Freezing one spin at a time: a lower bound for a 12-site piece of the triangular lattice in the attractive Hubbard model

The sites, with one orbital each, lie on a triangular grid:

 1   2       3
       4   5   6
 7   8       9
  10  11  12

The 16 nearest-neighbour bonds are 1–2, 4–5–6, 7–8, 10–11–12, 2–4, 3–5, 3–6, 4–8, 5–9, 6–9, 7–10, 8–10, 8–11 and 9–12. The Hamiltonian is H = −t Σ hᵢⱼ + Σ εᵢnᵢ + U Σ nᵢ↑nᵢ↓, where hᵢⱼ = Σσ (c†ᵢσ cⱼσ + h.c.) hops along a bond. Here t = −1 and U = −2, so energies are in units of |t|. The site energy εᵢ is 2 on sites 5 and 8, and 0 elsewhere.

We bound E₀, the lowest energy of this finite lattice model with 12 electrons, from below using only 12×12 matrices.

Bounds are rounded outwards (lower ones down, upper ones up), unless marked “about”. Gaps and percentages come from the printed numbers.

The one-electron levels are −1.963, −1.605, −1.449, −0.780, −0.579, 0 (twice), 0.430, 1.106, 1.535, 3.449 and 3.855, so 12 free electrons leave an open shell, with two in the two orbitals at 0. Minimizing the one-body part and the interaction separately gives about −24.75. From above, the best determinant found gives −19.817 and a Lanczos vector of spin 0 over 853,776 determinants gives E₀ ≤ −20.453, a correlation energy of 0.636.

Every multiplet has a state with six electrons of each spin. Write H = H↑ + H↓, where H↑ has the up spins' one-body terms and half of the interaction. The down electrons don't move in H↑ (a Falicov–Kimball model), so its minimum is found by freezing them on six sites, lowering those by 1, and filling the lowest six levels. H↓ has the same minimum. There are 924 patterns, in 484 symmetry classes, and all were bounded in interval arithmetic in 0.02 s. These are the lowest eight and the highest two. A bond is cut if just one of its ends holds a frozen electron.

frozen on | equivalent patterns | bonds cut | moving electrons there | energy ≥
{1, 3, 4, 7, 9, 11} | 1 | 14 | 4.66 | −10.5890
{1, 4, 6, 7, 9, 11} | 2 | 13 | 4.64 | −10.5225
{2, 3, 4, 7, 9, 11} | 1 | 13 | 4.55 | −10.5096
{1, 4, 6, 9, 10, 11} | 1 | 12 | 4.58 | −10.4862
{2, 4, 6, 7, 9, 11} | 2 | 12 | 4.52 | −10.4383
{2, 3, 6, 7, 9, 11} | 2 | 11 | 4.49 | −10.4374
{1, 3, 4, 6, 10, 12} | 2 | 12 | 4.60 | −10.4317
{2, 4, 6, 9, 10, 11} | 1 | 11 | 4.46 | −10.4070
{1, 2, 4, 5, 8, 9} | 2 | 7 | 3.12 | −9.3184
{1, 2, 5, 8, 9, 12} | 2 | 10 | 3.16 | −9.3019

With {1, 3, 4, 7, 9, 11} frozen, the filled levels are −2.596, −2.171, −2.103, −1.428, −1.291 and −1, and the next is −0.146. No pattern cuts more than its 14 bonds. Before rounding, the filled levels add up to the table's first energy, so E₀ ≥ 2×(−10.5890) = −21.1780. That closes 83% of the distance from −24.75 to the upper bound and leaves 114% of the correlation energy.

Nothing yet makes the frozen and the moving electrons share one density, as the two spins do at Sᶻ = 0 in any multiplet. Adding Σ wᵢ(nᵢ↑ − nᵢ↓) to H↑ and subtracting it from H↓ leaves H unchanged, and keeps the halves mirror images. A moving electron now pays wᵢ and a frozen one −wᵢ. The table gives mean densities per spin and site for the pattern above, each rounded on its own, and tuned values of w, with w₁ = 0.

equivalent sites | frozen | moving | trial state | w
1 | 1 | 0.77 | 0.61 | 0
2 | 0 | 0.30 | 0.44 | 0.12
3, 7 | 1 | 0.82 | 0.66 | −0.2
4 | 1 | 0.72 | 0.67 | −0.14
5, 8 | 0 | 0.10 | 0.11 | 0.16
6, 10 | 0 | 0.27 | 0.47 | −0.05
9, 11 | 1 | 0.76 | 0.69 | −0.08
12 | 0 | 0.29 | 0.41 | 0.06

lowest patterns now | bonds cut | filled levels' sum ≥ | Σw over the pattern | energy ≥
{2, 6, 9, 10, 11, 12} | 8 | −10.4713 | −0.08 | −10.3913
{1, 3, 4, 7, 9, 11} | 14 | −11.0909 | −0.7 | −10.3909
{1, 2, 6, 9, 10, 11} | 9 | −10.5297 | −0.14 | −10.3897
{2, 3, 6, 7, 10, 12} | 10 | −10.7091 | −0.32 | −10.3891
{1, 4, 6, 9, 10, 11} | 12 | −10.7854 | −0.4 | −10.3854
{2, 5, 6, 8, 10, 12} | 14 | −9.9851 | 0.4 | −10.3851

So E₀ ≥ 2×(−10.3913) = −20.7826, and the gap shrinks by 55%, to 52% of the correlation energy. For other U and electron numbers N the same steps give:

U | N | a lowest pattern at w = 0 | bonds cut | E₀ ≥ | with tuned w | E₀ ≤ (determinant)
−4 | 12 | {1, 3, 4, 7, 9, 11} | 14 | −31.080 | −30.441 | −29.081
0.5 | 12 | {2, 5, 6, 8, 10, 12} | 14 | −11.672 | −11.421 | −11.242
2 | 12 | {2, 5, 6, 8, 10, 12} | 14 | −9.178 | −8.147 | −6.871
4 | 12 | {2, 5, 6, 8, 10, 12} | 14 | −7.080 | −5.241 | −2.835
8 | 12 | {2, 5, 6, 8, 10, 12} | 14 | −4.806 | −2.000 | 0.459
16 | 12 | {2, 5, 6, 8, 10, 12} | 14 | −2.889 | 0.647 | 2.242
−2 | 6 | {4, 9, 11} | 9 | −12.958 | −12.642 | −11.978
−2 | 8 | {4, 6, 10, 12} | 11 | −16.140 | −15.794 | −14.976
−2 | 10 | {1, 4, 6, 10, 12} | 12 | −18.932 | −18.534 | −17.594
−2 | 14 | {1, 3, 4, 6, 7, 9, 11} | 13 | −23.054 | −22.530 | −21.709
−2 | 16 | {1, 3, 4, 6, 7, 9, 10, 11} | 12 | −24.868 | −24.050 | −23.610
−2 | 18 | {1, 3, 4, 6, 7, 9, 10, 11, 12} | 10 | −25.137 | −24.475 | −24.093